A correlation in the Ising antiferromagnet in a field on the triangular lattice

The infinite triangular lattice has a site at each integer (x,y). Bonds join sites that differ by (1,0), (0,1) or (1,−1). Each site has a spin + or −, and δᵢⱼ is 1 for equal spins and 0 otherwise, while uᵢ is 1 for + and 0 for −. The Boltzmann weight has a factor (2/3)^δᵢⱼ for each bond and 2^uᵢ for each site. Up to a shift of the energy's zero, that is H = −ΣJσᵢσⱼ − hΣσᵢ with βJ = −0.203 and βh = 0.347. Bound ⟨δᵢⱼ⟩ on sites (0,0) and (1,−1), averaged over the lattice's symmetries, in any periodic Gibbs state.

Bounds are rounded outwards (lower ones down, upper ones up), and the gaps between them come from the printed numbers.

Averaging over lattice symmetries keeps a state Gibbs. In a Gibbs state any finite set of free sites has Boltzmann probabilities given its boundary (the Dobrushin–Lanford–Ruelle equations), but the boundary's distribution is unknown. So any quantity's average lies between its least and greatest conditional mean, and terms that average to zero by symmetry may be added to it first. The tables give these conditional means, with one boundary state for each distinct row of means, and in each ⟨X⟩ is the wanted average.

Let site 0 = (0,0) be free, with the boundary 1 = (1,0), 2 = (−1,0), 3 = (0,1), 4 = (0,−1), 5 = (1,−1), 6 = (−1,1). Take X = (δ₀₁ + δ₀₂ + δ₀₃ + δ₀₄ + δ₀₅ + δ₀₆)/6, Y = (δ₁₃ + δ₁₅ + δ₂₄ + δ₂₆ + δ₃₆ + δ₄₅)/6, V = u₀ and W = (u₁ + u₂ + u₃ + u₄ + u₅ + u₆)/6. By symmetry ⟨X⟩ = ⟨Y⟩ and ⟨V⟩ = ⟨W⟩.
boundary | odds +:− | X | Y | V | W | X − (5/17)(X − Y) + (1/23)(V − W) | X − (1/33)(V − W)
++++++ | 128:729 | 128/857 | 1 | 128/857 | 1 | 0.363 | 0.175
+++++− | 32:81 | 241/678 | 2/3 | 32/113 | 5/6 | 0.423 | 0.372
++++−− | 8:9 | 25/51 | 1/3 | 8/17 | 2/3 | 0.436 | 835/1683
+++−−+ | 8:9 | 25/51 | 2/3 | 8/17 | 2/3 | 0.534 | 835/1683
+++−−− | 2:1 | 1/2 | 1/3 | 2/3 | 1/2 | 0.458 | 0.495
++−−−− | 9:2 | 13/33 | 1/3 | 9/11 | 1/3 | 0.397 | 0.379
+−+−+− | 2:1 | 1/2 | 2/3 | 2/3 | 1/2 | 0.556 | 0.495
+−+−−− | 9:2 | 13/33 | 2/3 | 9/11 | 1/3 | 0.495 | 0.379
+−−+−+ | 2:1 | 1/2 | 0 | 2/3 | 1/2 | 845/2346 | 0.495
+−−−−− | 81:8 | 121/534 | 2/3 | 81/89 | 1/6 | 0.388 | 0.204
−−−−−− | 729:32 | 32/761 | 1 | 729/761 | 0 | 0.365 | 0.013
X − (5/17)(X − Y) + (1/23)(V − W) is least at +−−+−+, so ⟨X⟩ ≥ 845/2346. X − (1/33)(V − W) is greatest at ++++−− and +++−−+, so ⟨X⟩ ≤ 835/1683.

Let sites 0 = (0,0) and 1 = (0,1) be free, with the boundary 2 = (1,0), 3 = (−1,0), 4 = (0,−1), 5 = (1,−1), 6 = (−1,1), 7 = (1,1), 8 = (0,2), 9 = (−1,2). Take X = δ₀₁, Y = (δ₀₂ + δ₀₆ + δ₁₂ + δ₁₆)/4, V = (u₀ + u₁)/2 and W = (u₂ + u₃ + u₄ + u₅ + u₆ + u₇ + u₈ + u₉)/8. By symmetry ⟨X⟩ = ⟨Y⟩ and ⟨V⟩ = ⟨W⟩.
boundary | odds ++:+−:−+:−− | X | Y | V | W | X − (8/15)(X − Y) + (1/36)(V − W) | X − (7/15)(X − Y) − (3/19)(V − W)
++++++++ | 4096:23328:23328:59049 | 0.57509 | 0.24976 | 0.24976 | 1 | 0.381 | 0.54173
+++++++− | 1024:2592:5832:6561 | 0.474 | 0.327 | 0.327 | 7/8 | 0.380 | 0.492
++++++−− | 256:288:1458:729 | 0.361 | 0.413 | 0.413 | 3/4 | 0.3794 | 0.438
+++++−−− | 128:64:729:162 | 0.268 | 0.484 | 0.484 | 5/8 | 0.3793 | 0.391
++++−+++ | 256:648:648:729 | 0.432 | 1/2 | 0.396 | 7/8 | 0.455 | 0.539
++++−++− | 64:72:162:81 | 145/379 | 1/2 | 181/379 | 3/4 | 0.438 | 0.480
++++−+−− | 32:16:81:18 | 50/147 | 1/2 | 23/42 | 5/8 | 0.423 | 0.427
++++−−−− | 288:64:729:72 | 0.312 | 1/2 | 0.594 | 1/2 | 0.415 | 0.385
+++−+++− | 256:648:648:729 | 0.432 | 0.396 | 0.396 | 3/4 | 0.403 | 0.471
+++−++−− | 64:72:162:81 | 145/379 | 181/379 | 181/379 | 5/8 | 0.429 | 0.450
+++−+−−− | 32:16:81:18 | 50/147 | 23/42 | 23/42 | 1/2 | 0.452 | 0.429
+++−−++− | 16:18:18:9 | 25/61 | 1/2 | 34/61 | 5/8 | 0.456 | 0.463
+++−−+−− | 8:4:9:2 | 10/23 | 1/2 | 29/46 | 1/2 | 0.473 | 0.445
+++−−−−− | 72:16:81:8 | 80/177 | 1/2 | 241/354 | 3/8 | 0.486 | 0.426
++−−++−− | 16:18:18:9 | 25/61 | 34/61 | 34/61 | 1/2 | 0.490 | 0.470
++−−+−−− | 8:4:9:2 | 10/23 | 29/46 | 29/46 | 3/8 | 0.546 | 0.486
++−−−+−− | 18:9:9:2 | 10/19 | 1/2 | 27/38 | 3/8 | 0.522 | 0.461
++−−−−−− | 162:36:81:8 | 170/287 | 1/2 | 63/82 | 1/4 | 0.557 | 0.467
+−−−+−−− | 18:9:9:2 | 10/19 | 27/38 | 27/38 | 1/4 | 0.637 | 0.540
+−−−−−−− | 729:162:162:16 | 0.697 | 1/2 | 0.833 | 1/8 | 0.612 | 0.493
−+++−+++ | 16:18:18:9 | 25/61 | 27/61 | 34/61 | 3/4 | 0.422 | 0.456
−+++−++− | 8:4:9:2 | 10/23 | 17/46 | 29/46 | 5/8 | 0.400 | 0.403
−+++−+−− | 72:16:81:8 | 80/177 | 113/354 | 241/354 | 1/2 | 0.386 | 0.361
−+++−−−− | 648:64:729:32 | 0.462 | 0.291 | 0.709 | 3/8 | 0.380 | 0.329
−++−−++− | 18:9:9:2 | 10/19 | 11/38 | 27/38 | 1/2 | 0.406 | 0.383
−++−−+−− | 162:36:81:8 | 170/287 | 19/82 | 63/82 | 3/8 | 0.411 | 0.362
−++−−−−− | 1458:144:729:32 | 0.631 | 0.198 | 0.802 | 1/4 | 0.415 | 0.342
−+−−−+−− | 729:162:162:16 | 0.6969 | 0.1665 | 0.8335 | 1/4 | 0.430 | 0.357
−+−−−−−− | 6561:648:1458:64 | 0.7588 | 0.1279 | 0.8721 | 1/8 | 0.443 | 0.346
−−−−−−−− | 59049:5832:5832:256 | 0.8356 | 0.0858 | 0.9142 | 0 | 0.461 | 0.341
X − (8/15)(X − Y) + (1/36)(V − W) is least at +++++−−−, so ⟨X⟩ ≥ 0.3793. X − (7/15)(X − Y) − (3/19)(V − W) is greatest at ++++++++, so ⟨X⟩ ≤ 0.5418.

Using every such identity gives a linear program for the boundary states' probabilities. Each row below adds one set of free sites, which replaces any that it contains. Gaps are relative to |⟨δᵢⱼ⟩ − 1/2|, the distance from random states, which is 0.0601 at the last row's midpoint.
region added | unknowns | ⟨δᵢⱼ⟩ ≥ | ⟨δᵢⱼ⟩ ≤ | gap | time
each single site | 13 | 0.361 | 0.496 | 225% | 0.01 s
(0,0), (0,1) | 84 | 0.424 | 0.465 | 68% | 0.02 s
(0,0), (1,0), (0,1) | 104 | 0.428 | 0.465 | 62% | 0.03 s
(0,0), (0,1), (0,2) | 392 | 0.434 | 0.448 | 23% | 0.4 s
(1,−1), (0,0), (1,0), (0,1) | 576 | 0.434 | 0.447 | 22% | 0.8 s
(0,0), (1,0), (0,1), (1,1), (0,2) | 1,056 | 0.434 | 0.447 | 22% | 6 s
(0,0), (1,0), (2,0), (0,1), (1,1), (0,2) | 720 | 0.434 | 0.446 | 20% | 2 s
(1,−1), (2,−1), (0,0), (1,0), (2,0), (0,1), (1,1) | 1,134 | 0.4349 | 0.4449 | 17% | 10 s

In row 3, the range is [0.391, 0.719] from one region and its own symmetries alone, [0.401, 0.585] with identities between single sites and [0.425, 0.466] with those between pairs. With the weight (2/3)^(δᵢⱼ) changed to w^(δᵢⱼ), row 3 gives [0.352, 0.438] at w = 1/3, [0.386, 0.448] at w = 1/2, [0.471, 0.488] at w = 4/5 and [0.500, 0.507] at w = 7/8.